Pair binding on a star with 7 arms in the repulsive Hubbard model, over a range of U

The eight sites have one orbital each, and the seven bonds are 1–2, 1–3, 1–4, 1–5, 1–6, 1–7 and 1–8. The Hamiltonian is H = −t Σ hᵢⱼ + U Σ nᵢ↑nᵢ↓, where hᵢⱼ = Σσ (c†ᵢσ cⱼσ + h.c.) hops along a bond. Here t = 1, so energies are in units of t.

E(N) is the lowest energy of this finite model with N electrons, and Δ = E(4) + E(2) − 2E(3) is negative when a pair binds. What is its sign throughout 4 ≤ U ≤ 12?

Lower bounds are rounded down (after a tiny safety margin that can shift even round values), and intervals where Δ's sign is proved are rounded inwards. Percentages come from the printed intervals.

The one-electron levels are ±2.646 and 0 (six times), so three free electrons leave an open shell, with one in the six orbitals at 0. Values on a grid prove nothing in between, but each E is a minimum of functions linear in U, and so is concave. It therefore lies above the chord through any two lower bounds, between their points, and below the straight line ⟨H(U)⟩ of any one trial state, whose slope is that state's number of doubly occupied sites. The lower bounds below come from verified Cholesky factorizations (the numbers of multiplets are 64 for N = 2, 224 for N = 3 and 784 for N = 4; 0.8 s in all), and the lines from the lowest state at each point, rounded upwards.

U | E(2) ≥ | line above E(2) | E(3) ≥ | line above E(3) | E(4) ≥ | line above E(4)
4 | −4.5271 | −5.0145 + 0.1219U | −4.3908 | −4.9279 + 0.1344U | −4.2673 | −4.8484 + 0.1453U
5 | −4.4164 | −4.9187 + 0.1005U | −4.2699 | −4.8125 + 0.1086U | −4.1375 | −4.7168 + 0.1159U
6 | −4.3246 | −4.8271 + 0.0838U | −4.1716 | −4.7054 + 0.089U | −4.0331 | −4.5971 + 0.0941U
7 | −4.2477 | −4.7417 + 0.0706U | −4.0905 | −4.6081 + 0.074U | −3.9477 | −4.4901 + 0.0776U
8 | −4.1825 | −4.6632 + 0.0602U | −4.0226 | −4.5205 + 0.0623U | −3.8768 | −4.395 + 0.0648U
9 | −4.1268 | −4.5916 + 0.0517U | −3.9652 | −4.442 + 0.053U | −3.8172 | −4.3107 + 0.0549U
10 | −4.0787 | −4.5265 + 0.0448U | −3.9160 | −4.3718 + 0.0456U | −3.7664 | −4.2359 + 0.047U
12 | −4.0001 | −4.4137 + 0.0345U | −3.8365 | −4.2522 + 0.0347U | −3.6848 | −4.11 + 0.0355U

The lines above the mean of E(2) and E(4) from U = 10 and 12 meet at U ≈ 10.9495, at a height of −3.8786. The rival chord, under E(3), is at −3.8783 there and clears both ends too, so Δ < 0 on that whole interval. The points were chosen one at a time, each near the middle of a long stretch that was still open. Using every interval's chords and the lines from its two ends, they decide this much:

point added | proved | share of the range left open
4 and 12 | Δ < 0 on (4, 4.09) and (11.85, 12) | 97%
8 | Δ < 0 on (4, 4.15), (7.79, 8.4) and (11.54, 12) | 85%
6 | Δ < 0 on (4, 4.26), (5.68, 6.47), (7.46, 8.4) and (11.54, 12) | 69%
10 | Δ < 0 on (4, 4.26), (5.68, 6.47), (7.46, 8.7) and (9.17, 12) | 36%
5 | Δ < 0 on (4, 6.47), (7.46, 8.7) and (9.17, 12) | 18%
7 | Δ < 0 on (4, 8.7) and (9.17, 12) | 5.9%
9 | Δ < 0 on (4, 12) | 0%

Repulsion alone thus binds a pair here: at U = 5, two copies of the cluster gain at least 0.0137 (in units of t) by holding 2 and 4 electrons instead of 3 each.